9 repelling beads joined by 8 springs into a star with arms of 2, 2 and 4 springs

Classical beads a to i move in three dimensions. Each of the springs ab, bc, cd, cf, de, fg, gh, hi has the energy r²/2, and each of the 36 pairs of beads adds 1/r², r being their distance. Springs can cross. Enclose the lowest energy E₀.

Bounds are rounded outwards (lower ones down, upper ones up), the best c down, and energies in other dimensions up. Gaps come from the printed bounds.

For any w > 0, 1/r² ≥ m(w) − wr²/2 with m = √(2w), and equality at w = 2/r⁴. Giving each pair a weight w leaves Σ m(w) plus a quadratic form in the positions, with the matrix Ω = L − L(w), where L is the springs' graph Laplacian and L(w) that of the weights. So Ω ⪰ 0 proves E₀ ≥ Σ m(w).

Equal weights. The degrees are 1, 2, 3, 2, 1, 2, 2, 2, 1, and det(λ − L) = λ(λ² − 3λ + 1)(λ⁶ − 13λ⁵ + 64λ⁴ − 149λ³ + 166λ² − 77λ + 9). Its lowest nonzero root, 0.17084, must cover the eigenvalue 9w of L(w), so w = 0.01898 (rounded down) and E₀ ≥ 7.01.

Paths. There are 8, 8, 8, 6, 4, 2 pairs at graph distances D = 1, 2, 3, 4, 5, 6. Try w = c/D⁴. By Cauchy–Schwarz a pair's r² is at most D times the sum of r² along a shortest path, so it loads each spring there by c/D³, shared equally among such paths. The loads, divided by c, are
cf: 1 + 3/8 + 5/27 + 5/64 + 4/125 + 2/216 = 1.6796
bc cd: 1 + 3/8 + 4/27 + 3/64 + 2/125 + 1/216 = 1.5907
fg: 1 + 2/8 + 4/27 + 5/64 + 4/125 + 2/216 = 1.5175
gh: 1 + 2/8 + 2/27 + 3/64 + 4/125 + 2/216 = 1.4122
ab de: 1 + 1/8 + 2/27 + 2/64 + 1/125 + 1/216 = 1.243
hi: 1 + 1/8 + 1/27 + 1/64 + 2/125 + 2/216 = 1.2029
Loads up to 1 keep Ω ⪰ 0, so c ≈ 0.5954. The unrounded c gives m ≈ 1.0912, 0.2728, 0.1212, 0.0682, 0.0436, 0.0303 and E₀ ≥ 12.52. Testing Ω directly allows c = 0.6783, for 13.37.

Free weights. E is convex in the Gram matrix of the beads, so its minimum in 8 dimensions is easy to find, and its unrounded distances give the best w, here rounded down.
pairs | D | r | w | m
ab de | 1 | 1.256 | 0.803 | 1.26728
bc cd | 1 | 1.370 | 0.568 | 1.06583
cf | 1 | 1.393 | 0.531 | 1.03053
fg | 1 | 1.330 | 0.639 | 1.13049
gh | 1 | 1.300 | 0.699 | 1.18237
hi | 1 | 1.242 | 0.84 | 1.29615
ac ce | 2 | 2.626 | 0.042 | 0.28983
bd | 2 | 2.320 | 0.0689 | 0.37121
bf df | 2 | 2.418 | 0.0585 | 0.34205
cg | 2 | 2.723 | 0.0363 | 0.26944
fh | 2 | 2.630 | 0.0417 | 0.28879
gi | 2 | 2.542 | 0.0478 | 0.30919
ad be | 3 | 3.439 | 0.0142 | 0.16852
af ef | 3 | 3.576 | 0.0122 | 0.15620
bg dg | 3 | 3.641 | 0.0113 | 0.15033
ch | 3 | 4.023 | 0.00763 | 0.12353
fi | 3 | 3.872 | 0.00889 | 0.13334
ae | 4 | 4.418 | 0.00524 | 0.10237
ag eg | 4 | 4.694 | 0.00411 | 0.09066
bh dh | 4 | 4.891 | 0.00349 | 0.08355
ci | 4 | 5.265 | 0.0026 | 0.07211
ah eh | 5 | 5.873 | 0.00168 | 0.05797
bi di | 5 | 6.105 | 0.00144 | 0.05367
ai ei | 6 | 7.040 | 0.000814 | 0.04035
Ω has the diagonal 0.117, 0.471, 1.202, 0.471, 0.117, 0.638, 0.547, 0.401, 0.096, and exact elimination finds only the positive pivots 0.117, 0.139, 0.248, 0.253, 0.001, 0.125, 0.09, 0.006. So E₀ ≥ 13.8420. Weights of 14 digits (<0.01 s) give 13.849857, and with the best of 150 descents in 3D,
13.849857 ≤ E₀ ≤ 13.849858.

Relative to the upper bound, the gap is 49% with equal weights, 9.6% with paths, 3.5% with the best c and under 0.0001% with free weights. The relaxed optimum spans 2 dimensions (numerically), with Σx² = 49.1, 12.5 along its principal axes. In a ground state the form ½ Σ Ω_ij x_i·x_j of the 14-digit weights can't exceed their gap, 1×10⁻⁶. Past its lowest 3, the eigenvalues of that Ω exceed 0.069, so the squared distances from a plane sum to at most 3×10⁻⁵. In 1D the best found is 20.149.